A stack of five layers of electrons and holes

Fermions with the Coulomb interaction fill parallel planes, each with density 1/(πr_s²) and a neutralizing background in that plane, with no tunnelling. In Hartree units, we bound the ground-state energy per particle, ε, for d = 20, 40 and 80.

Layer | Height z | Charge | r_s | Flavours | Principal masses
1 | 0 | −1 | 40 | 2 | 2
2 | d | 1 | 50 | 2 | 0.5
3 | 3d | 1 | 50 | 2 | 0.5, 2.5
4 | 4d | −1 | 30 | 6 | 0.5, 1
5 | 5d | 1 | 30 | 2 | 0.5

Bounds on ε are rounded outwards (lower ones down, upper ones up). Gaps and the trial's gain come from the printed numbers.

A layer with ν flavours has kinetic energy at least t = 1/(ν m r_s²), and its Fermi sea has the exchange energy −8/(3π√ν r_s), with m the masses' geometric mean and exchange reduced by the ellipse. From above, each layer is independently a sea, a polarized sea or a crystal (a polarized determinant of Gaussians on a triangular lattice). Let x be its share of the particles.

Layer | Share x | t | Exchange | Best state | Kinetic | Potential
1 | 225/1313 | 0.000156 | −0.0150 | crystal | 0.00141 | −0.02649
2 | 144/1313 | 0.000400 | −0.0120 | crystal | 0.00189 | −0.02026
3 | 144/1313 | 0.000179 | −0.0115 | crystal | 0.00157 | −0.02082
4 | 400/1313 | 0.000262 | −0.0115 | crystal | 0.00394 | −0.03377
5 | 400/1313 | 0.00111 | −0.0200 | crystal | 0.00445 | −0.03313
So Σxt = 0.00051 and ε ≤ −0.0262.

From below (Onsager, Lieb–Narnhofer), smear each charge of layer i, and its background, over a ball of radius Rᵢ, and let zᵢⱼ be the layers' distances. By Newton's theorem that can only lower repulsion, and leaves attraction alone if Rᵢ + Rⱼ ≤ zᵢⱼ. The smeared energy is positive, once the self-energies 3x/(5R) are added. A sheet's potential is −2πn|z|, so unsmearing the backgrounds costs xᵢ⟨|zᵢⱼ + h − h′| − zᵢⱼ⟩/r_s,j² for each ordered pair of layers, h and h′ being heights in their balls. Within a layer that's 18xR/(35r_s²). For hollow shells 3/5 and 18/35 become 1/2 and 2/3.

d = 20 | 1 | 2 | 3 | 4 | 5
R | 11 | 9 | 10.7 | 9.3 | 10.7
R/r_s | 0.28 | 0.18 | 0.21 | 0.31 | 0.36
self-energy | 0.00935 | 0.00731 | 0.00615 | 0.01965 | 0.01708
own background | 0.00061 | 0.00020 | 0.00024 | 0.00162 | 0.00186
Opposite charges about touch for 1–2 (11 + 9 ≤ 20), 3–4 (10.7 + 9.3 ≤ 20) and 4–5 (9.3 + 10.7 ≤ 20). No two layers' balls overlap. So ε ≥ 0.00051 − 0.05954 − 0.00453, which certifies −0.0636.

d = 40 | 1 | 2 | 3 | 4 | 5
R | 21.4 | 18.6 | 21.3 | 18.7 | 21.3
R/r_s | 0.54 | 0.37 | 0.43 | 0.62 | 0.71
self-energy | 0.00480 | 0.00354 | 0.00309 | 0.00977 | 0.00858
own background | 0.00118 | 0.00042 | 0.00048 | 0.00326 | 0.00371
Opposite charges about touch for 1–2 (21.4 + 18.6 ≤ 40), 3–4 (21.3 + 18.7 ≤ 40) and 4–5 (18.7 + 21.3 ≤ 40). No two layers' balls overlap. So ε ≥ 0.00051 − 0.02978 − 0.00905, which certifies −0.0384.

d = 80 | 1 | 2 | 3 | 4 | 5
R | 38 | 42 | 48 | 32 | 32
R/r_s | 0.95 | 0.84 | 0.96 | 1.1 | 1.1
self-energy | 0.00271 | 0.00157 | 0.00137 | 0.00571 | 0.00571
own background | 0.00209 | 0.00095 | 0.00108 | 0.00557 | 0.00557
Opposite charges about touch for 1–2 (38 + 42 ≤ 80) and 3–4 (48 + 32 ≤ 80). No two layers' balls overlap. So ε ≥ 0.00051 − 0.01707 − 0.01526, which certifies −0.0319.

ε ≥ | d = 20 | d = 40 | d = 80
equal shells | −0.0554 (R = 10) | −0.0362 (R = 20) | −0.0336 (R = 29)
unequal shells | −0.0550 | −0.0361 | −0.0330
unequal balls | −0.0636 | −0.0384 | −0.0319
best gap/0.0267, the trial's gain over Σxt | 108% | 37% | 21%